Weighted clusters for the mixed-spin (1/2, 1) Heisenberg model on a 3/8-depleted simple cubic lattice, J = (1, 0.5)

Spins 1/2 (A and B sites) and 1 (C sites) sit on an infinite simple cubic lattice with 3/8 of its sites removed. Its 3D cell has five sites (A1, A2, B1, B2, C), and B1(0,1,0) is B1 shifted by (0,1,0) cells. Each cell's ten bonds form two symmetry classes:
class 1, J₁ = 1: A1–B1, A1–B1(0,1,0), A1–B2, A1–B2(0,0,−1), A2–B1, A2–B1(0,0,1), A2–B2, A2–B2(0,−1,0) (making sheets)
class 2, J₂ = 0.5: A1–C, A2–C(−1,0,0) (making three-site paths)
H = Σ J Sᵢ·Sⱼ counts each bond once, with ħ = 1. Bound the ground-state energy per site, e.

Bounds are rounded outwards (lower ones down, upper ones up). Unless stated otherwise, gaps and percentages come from the printed numbers.

Let c₁, c₂ be the means of ⟨S·S⟩ over each class. Then e = 1.6 c₁ + 0.2 c₂. Adding angular momenta shows 4c₁ ≥ −3/2 on a four-arm star (A1, B1, B2, B1(0,1,0), B2(0,0,−1)) and 4c₁ + c₂ ≥ −2 on a five-arm star (A1, B1, B2, B1(0,1,0), B2(0,0,−1), C). Multiplying by 0.2 and 0.2 and summing gives e ≥ −0.7000.

Any state bounds e from above. These repeat a unit along the given cell vectors, perhaps with commuting or disjoint gates on top, so that interval arithmetic can evaluate them on the infinite lattice.
optimized unit | repeated by | e ≤
five unentangled spins | (1,0,0) (0,1,0) (0,0,1) | −0.5 + 10⁻⁶
five spins with 10 commuting gates exp(−iθSᶻSᶻ), one a bond, in local axes | (1,0,0) (0,1,0) (0,0,1) | −0.6161
one 16-site and four 1-site clusters | (1,0,2) (1,0,0) (1,−2,0) | −0.5842
one 14-site and one 1-site cluster joined by three 4-site and one 3-site gate | (1,0,0) (1,−2,1) (0,1,1) | −0.6169

For Anderson's cluster bound, spread one cell's total couplings, 8 for c₁ and 1 for c₂, over the matching terms in a cluster, to make an operator W. Averaged over its symmetry copies, ⟨W⟩ = 5e in the ground state, so e ≥ λ/5 for its lowest eigenvalue λ. The weights can be tuned, and other terms added with weights that cancel over equivalent places, since neither changes that average. These are six of 47 clusters tried with tuned weights, each the best trade-off of bound and simplicity in its size range, except IV, picked as a weaker contrast:
I, A1 with four of its five neighbours: A1, B1, B2, B2(0,0,−1), C
II, A1 with its five neighbours: A1, C, B1, B2, B1(0,1,0), B2(0,0,−1)
III, a class-1 bond with its seven neighbours and one further site: A1, B1, C, A1(0,−1,0), B1(0,1,0), A2, A2(0,0,−1), B2, B2(0,0,−1), B1(0,−1,0)
IV, C with its two neighbours and eight further sites: C, A1, A2(1,0,0), B1, B2, B1(1,0,0), B1(0,1,0), B2(1,0,0), B2(0,0,−1), B1(1,0,1), B2(1,−1,0)
V, A1 with its five neighbours and seven further sites: A1, B1, B1(0,1,0), B2, B2(0,0,−1), C, A2, A2(0,0,−1), A1(0,−1,0), A2(0,1,0), A2(0,1,−1), A1(0,0,1), A1(0,0,−1)
VI, A1 with its five neighbours and nine further sites: A1, C, A2(1,0,0), B1, B2, B1(0,1,0), B2(0,0,−1), A2, A2(0,1,0), A2(0,0,−1), A2(0,1,−1), A1(0,1,0), A1(0,−1,0), A1(0,0,1), A1(0,0,−1)

The table has certified lower bounds on e, with the number of free weights in brackets. The gap is from a row's best bound to the best trial state's energy, relative to that energy's magnitude, 0.6169.
cluster | sites | bonds by class | equal weights | tuned weights | added pair terms | added four-site terms | gap | seconds
I | 5 | 3+1 | −0.7374 | −0.7374 (1) | −0.7374 (2) | −0.7374 (3) | 20% | <0.1
II | 6 | 4+1 | −0.6816 | none free | none free | none free | 10% | <0.1
III | 10 | 10+1 | −0.7683 | −0.6778 (6) | −0.6693 (17) | −0.6686 (105) | 8.4% | 32
IV | 11 | 8+2 | −0.6807 | none free | none free | none free | 10% | <0.1
V | 13 | 15+1 | −0.7403 | −0.6704 (8) | −0.6638 (32) | not run | 7.6% | 3
VI | 15 | 16+2 | −0.7351 | −0.6659 (3) | −0.6616 (7) | not run | 7.2% | 14
On VI, tuned weights close 59% of the gap from −0.7351 and added pair terms 3.6%. The 10 sites of III beat the 11 of IV by 0.0121.

Number the sites of V from 1 to 13. Each row's terms share its weight evenly.
for | terms | equal weight | mean in a ground state of that W | tuned weight
c₁ | 1–2 | 8/15 | −0.206 | 1.6
c₁ | 1–3 | 8/15 | −0.214 | 1.4
c₁ | 1–4, 1–5 | 16/15 | −0.207 | 3.2
c₁ | 2–7, 2–8 | 16/15 | −0.366 | 0.3
c₁ | 2–9 | 8/15 | −0.447 | 0.2
c₁ | 3–10, 3–11 | 16/15 | −0.452 | 0.2
c₁ | 4–7, 5–8 | 16/15 | −0.370 | 0.3
c₁ | 4–10, 5–11 | 16/15 | −0.343 | 0.4
c₁ | 4–12, 5–13 | 16/15 | −0.456 | 0.4
c₂ | 1–6 | 1 | −0.898 | 1
Equal weights let c₁ be −0.456 on 4–12 but −0.206 on the equivalent 1–2. Tuning gives these two terms the weights 0.20 and 1.6, and both means become −0.346 in a mixture of the tuned W's lowest states. For total Sᶻ = 0, 1, 2, 3, 4, W's lowest levels are −3.3532, −3.3532, −3.2734, −3.1435, −2.9491, and no other sector goes below the least of them. With these rounded weights, interval Cholesky factorization proves W ≥ −3.3532, so e ≥ −0.6707. The table's −0.6704 comes from a separate certificate, with the weights tuned to seven decimals.

That optimum still tells apart operators that the lattice makes equivalent. Added terms equalize the sets (a), (b) and (c) in turn, each the best of up to four tried, using 14 of the 24 further free weights.
set | added terms | mean just before its turn | weight
(a) | S·S on 1–9 | 0.216 | 0.362
(a) | S·S on 1–12, 1–13 | 0.216 | −0.644
(a) | S·S on 7–8 | 0.244 | 0.034
(a) | S·S on 7–10, 8–11 | 0.245 | 0.245
(a) | S·S on 10–11 | 0.244 | 0.003
(b) | S·S on 2–10, 2–11 | −0.244 | 0.163
(b) | S·S on 2–12, 2–13 | −0.259 | 0.157
(b) | S·S on 3–7, 3–8 | −0.268 | −0.257
(b) | S·S on 3–12, 3–13 | −0.280 | −0.257
(b) | S·S on 4–8, 5–7 | −0.249 | 0.006
(b) | S·S on 4–9, 5–9 | −0.256 | 0.18
(b) | S·S on 4–11, 5–10 | −0.245 | 0.008
(c) | S·S on 1–7, 1–8 | 0.228 | −0.26
(c) | S·S on 1–10, 1–11 | 0.227 | −0.403
(c) | S·S on 7–9, 8–9 | 0.237 | 0.134
(c) | S·S on 7–12, 8–13 | 0.240 | 0.284
(c) | S·S on 10–12, 11–13 | 0.240 | 0.245
The ten earlier weights are now 1.676, 1.27, 2.983, 0.642, 0.395, −0.156, 0.4, 0.392, 0.398, 1. With this rounding, W ≥ −3.3290, so e ≥ −0.6658, a gain of 0.0049. With unrounded weights, the three steps bring 39%, 34% and 27% of the gain. The table's −0.6638 comes from a separate certificate, with all 32 free weights tuned to seven decimals.

The best lower bound is the table's entry for VI with added pair terms, whose certificate isn't printed. So −0.6616 ≤ e ≤ −0.6169, which is 0.1169 to 0.1616 below the unentangled state's −0.5. Quantum Monte Carlo on 1080 sites at temperature 1/20 gives an uncertified −0.6309 ± 0.0002, 69% of the way from the lower bound to the upper.
uncertified mean | optimum of cluster VI | best trial state | difference × coefficient in e
c₁ | −0.3389 | −0.3149 | 0.0384
c₂ | −0.5967 | −0.5657 | 0.0062
The last column adds up to 0.0446, which differs from cluster VI's gap of 0.0447 owing to rounding.

Retuning cluster V, without added terms, at other values of J₂ gives these bounds, beside its uncertified means:
J₂ | e ≥ | c₁ | c₂
−0.1 | −0.5829 | −0.36 | 0.33
0.1 | −0.5875 | −0.36 | −0.44
0.3 | −0.6261 | −0.35 | −0.52
0.7 | −0.7191 | −0.34 | −0.63
0.9 | −0.7713 | −0.33 | −0.67
1.3 | −0.8843 | −0.31 | −0.74
Used as a trial state at another J₂, the original ground state has energy e + (0.4 c₂)(J₂ − 0.5), which can't be below that row's bound. Since e ≤ −0.6169, J₂ = 1.3 gives c₂ ≥ (−0.8843 + 0.6169)/0.32 ≥ −0.836 and J₂ = 0.1 gives c₂ ≤ (−0.5875 + 0.6169)/(−0.16) ≤ −0.183.